Landau levels with both Rashba and Dresselhaus coupling

An electron in the continuum plane has H = ½π² + 0.2(σ_xπ_y − σ_yπ_x) + 0.1(σ_xπ_x − σ_yπ_y) − 0.2σ_z, with π = p + (−y, x) for a field B = 2, Pauli matrices σ and ħ = m = e = 1. With n the Landau index, the parity (−1)ⁿσ_z is conserved. Enclose E, the lowest Landau level of parity −1.

Bounds, including intermediate ones, are rounded outwards (lower ones down, upper ones up). Relative gaps and percentages come from the printed numbers.

The state (n, σ_z) has energy 2(n + ½) − 0.2σ_z. The Rashba term joins (n, ↑) to (n + 1, ↓), with the squared element 2·2·0.2²(n + 1) = 0.16(n + 1). The Dresselhaus term joins (n, ↓) to (n + 1, ↑), with 0.04(n + 1). The sector is a chain with energies aᵢ and bonds bᵢ from i to i + 1:
i | n, spin | aᵢ | bᵢ²
0 | 0, ↓ | 1.2 | 0.04
1 | 1, ↑ | 2.8 | 0.32
2 | 2, ↓ | 5.2 | 0.12
3 | 3, ↑ | 6.8 | 0.64
4 | 4, ↓ | 9.2 | 0.2
5 | 5, ↑ | 10.8 | 0.96

Completing the square on the lowering operator leaves 1 − 0.2 − 0.08 = 0.72 for ↑ and 1 + 0.2 − 0.02 = 1.18 for ↓, so H ≥ 0.72.

Cutting the chain gives upper bounds. For lower bounds, Cauchy–Schwarz trades each bond b of the tail for shifts −w and −b²/w of its two sites. If the tail then stays above ε, there are at most as many levels below ε as negative pivots dᵢ = aᵢ − ε − bᵢ²/dᵢ₊₁.

Keep 3 sites, with w alternating between 0.022 and 0.08 from b₂ on. Site 3 becomes 6.8 − 0.08 − 0.12/0.022 ≥ 1.2654545, and site 4 becomes 9.2 − 0.022 − 0.64/0.08 ≥ 1.1780000. Every two sites these rise by 0.36 and 0. At ε = 1.1741259:
  d₂ = 4.0258741 − 0.022 ≈ 4.003874
  d₁ = 1.6258741 − 0.32/4.003874 ≈ 1.5459515
  d₀ = 0.0258741 − 0.04/1.5459515 ≈ 0.000000067
With no negative pivots, E ≥ 1.1741259. The plain cut at ε = 1.1741332 has
  d₂ = 4.0258668
  d₁ = 1.6258668 − 0.32/4.025867 ≈ 1.5463808
  d₀ = 0.0258668 − 0.04/1.5463808 ≈ −0.000000050
With one negative pivot, E ≤ 1.1741332.

Keep 4 sites, with w alternating between 0.08 and 0.021 from b₃ on. Site 4 becomes 9.2 − 0.021 − 0.64/0.08 ≥ 1.17900000, and site 5 becomes 10.8 − 0.08 − 0.2/0.021 ≥ 1.19619047. Every two sites these rise by 0 and 0.19. At ε = 1.17412608:
  d₃ = 5.62587392 − 0.08 ≈ 5.545874
  d₂ = 4.02587392 − 0.12/5.545874 ≈ 4.00423621
  d₁ = 1.62587392 − 0.32/4.00423621 ≈ 1.545958555
  d₀ = 0.02587392 − 0.04/1.545958555 ≈ 0.0000000052
With no negative pivots, E ≥ 1.17412608. The plain cut at ε = 1.17412619 has
  d₃ = 5.62587381
  d₂ = 4.02587381 − 0.12/5.62587 ≈ 4.0045438
  d₁ = 1.62587381 − 0.32/4.0045438 ≈ 1.545964583
  d₀ = 0.02587381 − 0.04/1.545964583 ≈ −0.0000000040
With one negative pivot, E ≤ 1.17412619.

In exact arithmetic, with gaps relative to the cyclotron energy 2:
sites | first w | lower | upper | relative gap | seconds
1 | 0.026 | 1.173 | 1.201 | 0.014 | 0.03
2 | 0.08 | 1.1741 | 1.1754 | 6.5e-4 | 0.03
3 | 0.022 | 1.1741259 | 1.1741332 | 3.7e-6 | 0.03
4 | 0.08 | 1.17412608 | 1.17412619 | 5.5e-8 | 0.03

The eigenstate's weights on sites 0 to 3 are about 0.9832, 0.0164, 3.3e-4 and 1.3e-6 (uncertified). They give ⟨σ_z⟩ ≈ −0.967. Second-order perturbation theory from site 0 gives 1.2 − 0.04/1.6 ≈ 1.175000, which is above the best upper bound by 0.044% of 2.

The first three levels of each parity:
parity | level | lower | upper
+1 | 1 | 0.73457 | 0.73458
+1 | 2 | 3.21180 | 3.21181
+1 | 3 | 4.66394 | 4.66395
−1 | 1 | 1.17412 | 1.17413
−1 | 2 | 2.69730 | 2.69731
−1 | 3 | 5.24516 | 5.24517
The ground level has parity +1, and the first gap lies between 0.43954 and 0.43956, against 0.4 without spin–orbit coupling.